Is there a gap in a weighted Fredkin chain?

Each site of an infinite chain has the states |u⟩, |d⟩, and H = Σhᵢ, where hᵢ acts on 3 consecutive sites as P₁ + P₂, with orthogonal projectors on
P₁: |udu⟩ − |uud⟩
P₂: |dud⟩ − |udd⟩
Bound Δ, the infimum of the positive spectrum over all finite defects and domain walls between zero-energy states.

Lower bounds on the levels εₘ are rounded down.

The moves conserve the count N(d). Up to period 3, the repeating patterns on which no term acts are u and d.

On 4 sites, h₁+h₂ splits the strings on which it acts into connected classes:
uuud uudu uduu (and 2 more with this spectrum): [[1,−1,0], [−1,2,−1], [0,−1,1]]/2, eigenvalues 0, 1/2, 3/2
uudd udud: [[1,−1], [−1,1]], eigenvalues 0, 2

On 5 sites, h₁+h₂+h₃ has these classes:
uuuud uuudu uuduu uduuu (and 3 more with this spectrum): [[1,−1,0,0], [−1,2,−1,0], [0,−1,2,−1], [0,0,−1,1]]/2, characteristic polynomial x(x − 1)(2x² − 4x + 1), eigenvalues 0, (2 − √2)/2, 1, (2 + √2)/2
uuudd uudud uuddu uduud ududu (and 1 more with this spectrum): [[2,−2,0,0,0], [−2,3,0,−1,0], [0,0,2,0,−2], [0,−1,0,2,−1], [0,0,−2,−1,3]]/2, characteristic polynomial x(x − 1)(2x − 5)(2x² − 5x + 1), eigenvalues 0, (5 − √17)/4, 1, (5 + √17)/4, 5/2

Lower bounds. Let εₘ be the least nonzero level of m consecutive terms with open ends. Terms more than 2 apart commute, so their products are ≥ 0, and ‖h‖ ≤ 1. Squaring the block and adding its translates, as Knabe did, then gives Δ ≥ (mεₘ − 2²)/(m − 2), which no length below makes positive. A semidefinite program also looks for a γ for which H² − γH splits into positive m-term pieces and positive distant products, so Δ ≥ γ.
m | largest matrix | εₘ ≥ | in the class of | unknowns in the program | γ | seconds
3 | 5 | 0.2192 | uuudd | 10 | fails (≈ −0.73) | 0.01
4 | 9 | 0.1453 | uuuudd | 44 | fails (≈ −0.16) | 0.02
5 | 14 | 0.0707 | uuuuddd | 168 | fails (≈ −0.090) | 0.04
6 | 28 | 0.0567 | uuuuuddd | – | not run | 0.01
7 | 48 | 0.0303 | uuuuudddd | – | not run | 0.03
8 | 90 | 0.0272 | uuuuuudddd | – | not run | 0.06
9 | 165 | 0.0153 | uuuuuuddddd | – | not run | 0.3

Upper bounds. H maps a finite defect in such patterns only to other shapes and positions of it, and any positive level among these is at least Δ (z is the Bloch phase per step, tried at ±1). A search of hundreds of defects for low levels gave this example:
- …uuu d uuu… only hops, in steps of 1. On it 2H = 2 − z − z⁻¹. Its rank is 0 at z = 1 but 1 at z = −1. So a band rises continuously from zero, as about 0.50 times the squared change in wave number.

Hence Δ = 0, and no block of any length could give a positive bound.